Contact forces on a line: energy bounds for AAB, AAC and AABC with masses 1 : 2 : 3

Particles on a continuous line, at zero total momentum, have H = Σpᵢ²/2mᵢ − Σgᵢⱼ δ(xᵢ − xⱼ), with ħ = 1, masses m_A = 1, m_B = 2 and m_C = 3, and couplings g_AA = 1, g_AB = 1, g_AC = 2 and g_BC = −1. Like particles are bosons. Bound the bottom E of the spectrum of AAB, AAC and AABC, and test its stability.

Bounds given as decimals are rounded outwards (lower ones down, upper ones up), and decimal values of ε down. Percentages come from the printed numbers.

Pairs. If the kinetic energy is shared out as Σaᵢⱼpᵢⱼ², with pᵢⱼ conjugate to xᵢ − xⱼ, each attractive pair contributes at least −g²/4a. With μ the reduced mass, the naive a = 1/[2μ(N − 1)], for N particles, drops the pairs' overall motion, and Hall and Post's a = (mᵢ + mⱼ)/(2μΣm) does not. Their optimized version also mixes spectators' momenta into each pᵢⱼ (particles are numbered alphabetically). Percentages are gaps to the best upper bound, relative to its size.
For AAB, the attractive pairs AA and AB get a = (1/2, 3/8) and E ≥ −1/2 + 2 × (−2/3) = −11/6 (50%), or a = (1/2, 9/16) and E ≥ −1/2 + 2 × (−4/9) = −25/18 (14%). With p₁₂ = (p₁ − p₂)/2 and p₁₃ = (p₁ − p₃)/2 − (1/8)p₂, the shares can be a = (0.5867, 0.5289), rounded down, and E ≥ −1.372 (12%).
For AAC, the attractive pairs AA and AC get a = (1/2, 1/3) and E ≥ −1/2 + 2 × (−3) = −13/2 (63%), or a = (2/5, 8/15) and E ≥ −5/8 + 2 × (−15/8) = −35/8 (9.4%). With p₁₂ = (p₁ − p₂)/2 and p₁₃ = (p₁ − p₃)/2 − (3/11)p₂, the shares can be a = (0.33927, 0.55326), rounded down, and E ≥ −4.352 (8.8%).
For AABC, the attractive pairs AA, AB and AC get a = (1/3, 1/4, 2/9) and E ≥ −3/4 + 2 × (−1) + 2 × (−9/2) = −47/4 (156%), or a = (2/7, 9/28, 8/21) and E ≥ −7/8 + 2 × (−7/9) + 2 × (−21/8) = −553/72 (67%). With p₁₂ = (p₁ − p₂)/2, p₁₃ = (p₁ − p₃)/2 + (5/64)p₂ + (9/64)p₄ and p₁₄ = (p₁ − p₄)/2 − (1/4)p₂ − (5/36)p₃, the shares can be a = (0.29945, 0.34387, 0.51390), rounded down, and E ≥ −6.181 (35%).

Orderings. Cut space into the orderings of the particles, and split each contact's g into shares y and y′ for the two orderings that meet there. In one ordering, give the particles numbers u that step up by y from left to right. Completing the squares |∂ᵢΨ + 2mᵢuᵢΨ|², with Σmu shifted to 0, absorbs those shares and leaves the energy ε = −2[Σmu² − (Σmu)²/Σm], so E ≥ min ε. One choice is y = g/2. Another is Barta's, 2mᵢuᵢ = −∂ᵢ ln ψ for ψ = exp(−Σκᵢⱼ|xᵢ − xⱼ|) with κ = μg, and then ε is ψ's local energy. Mirror images are counted together.
For AAB, κ = 1/2 (AA) and 2/3 (AB).
ordering | ε for y = g/2 | 2mu from ψ | its ε
AAB | −11/8 | −7/6, −1/6, 4/3 | −41/36
ABA | −1 | −7/6, 0, 7/6 | −49/36
Halving is limited by AAB, where u = (0, 1/2, 1) and E ≥ −2[9/4 − (5/2)²/4] = −11/8 (13%). Barta's choice is limited by ABA, and gives E ≥ −49/36 (11%).
For AAC, κ = 1/2 (AA) and 3/2 (AC).
ordering | ε for y = g/2 | 2mu from ψ | its ε
AAC | −4 | −2, −1, 3 | −4
ACA | −4 | −2, 0, 2 | −4
The local energy is the same in every ordering, so ψ is the exact ground state.
For AABC, κ = 1/2 (AA), 2/3 (AB), 3/2 (AC) and −6/5 (BC).
ordering | ε for y = g/2 | 2mu from ψ | its ε
AABC | −10/7 | −8/3, −5/3, 38/15, 9/5 | −319/45
AACB | −4 | −8/3, −5/3, 21/5, 2/15 | −71/9
ABAC | −61/7 | −8/3, 6/5, −1/3, 9/5 | −203/45
ABCA | −13/7 | −8/3, 6/5, −6/5, 8/3 | −347/45
ACAB | −73/7 | −8/3, 6/5, 4/3, 2/15 | −211/45
BAAC | −73/7 | −2/15, −4/3, −1/3, 9/5 | −67/45
Halving is limited by ACAB, where u = (0, 1, 2, 5/2) and E ≥ −2[39/2 − 10²/7] = −73/7 (127%). Barta's choice is limited by AACB, and gives E ≥ −71/9 (72%).

Best shares. Maximizing min ε, with y + y′ ≥ g at each contact, is a convex problem, whose solution is rounded here. The last column compares its multipliers with the orderings' probabilities in the best one-term trial state shown below, each rounded so that they add up to 1. For AAB:
ordering | y | ε | probability
AAB | 0.5, 0.447 | −1.222 | 0.613 / 0.636
ABA | 0.553, 0.553 | −1.224 | 0.387 / 0.364
So E ≥ −1.224, and with six decimals in y, E ≥ −1.2223 (0.11%, 0.05 s).
For AABC:
ordering | y | ε | probability
AABC | 0.5, 1.25, −0.55 | −4.888 | 0.093 / 0.062
AACB | 0.5, 1.13, −0.45 | −4.851 | 0.217 / 0.180
ABAC | 1.22, −0.25, 0.79 | −4.845 | 0.121 / 0.101
ABCA | 1.35, −0.5, 1.21 | −4.845 | 0.185 / 0.122
ACAB | 1.11, 0.87, −0.35 | −4.877 | 0.238 / 0.293
BAAC | −0.22, 0.5, 0.89 | −4.826 | 0.146 / 0.242
So E ≥ −4.888, and with six decimals in y, E ≥ −4.855 (5.9%, 0.03 s).

Upper bounds. The state exp(−Σ c × gap between neighbours) is continuous if each rate c depends only on the two groups that the gap separates, and an ordering then has weight Π1/c, as does its mirror image.
For AAB, ψ has c = 7/6 (A|AB) and 4/3 (B|AA), and the weighted mean of its ε gives E ≤ −1.219. A sum of six such terms gives −1.2209 (0.06 s).
For AABC, ψ has c = 8/3 (A|ABC), 2/15 (B|AAC), 9/5 (C|AAB), 13/3 (AA|BC) and 22/15 (AB|AC), and the weighted mean of its ε gives E ≤ −3.523. Rates (2.4, 1, 2.9, 3.9, 2.4) give −4.466, and a sum of six such terms gives −4.586 (2.0 s).

Result. The same method bounds the fragments, whose energies are the break-up thresholds. For AAB, −1.2223 ≤ E ≤ −1.2209. The thresholds obey E(AB) ≥ −1/3 and E(AA) ≥ −1/4, so AAB is stable by at least 0.88. For AAC, E = −4. The thresholds obey E(AC) ≥ −3/2 and E(AA) ≥ −1/4, so AAC is stable by at least 2.5. For AABC, −4.855 ≤ E ≤ −4.586. The thresholds obey E(AAC) ≥ −4.000, E(ABC) ≥ −1.843, E(AC) + E(AB) ≥ −1.834 and E(AAB) ≥ −1.223, and the rest are no lower than the last, so AABC is stable by at least 0.58.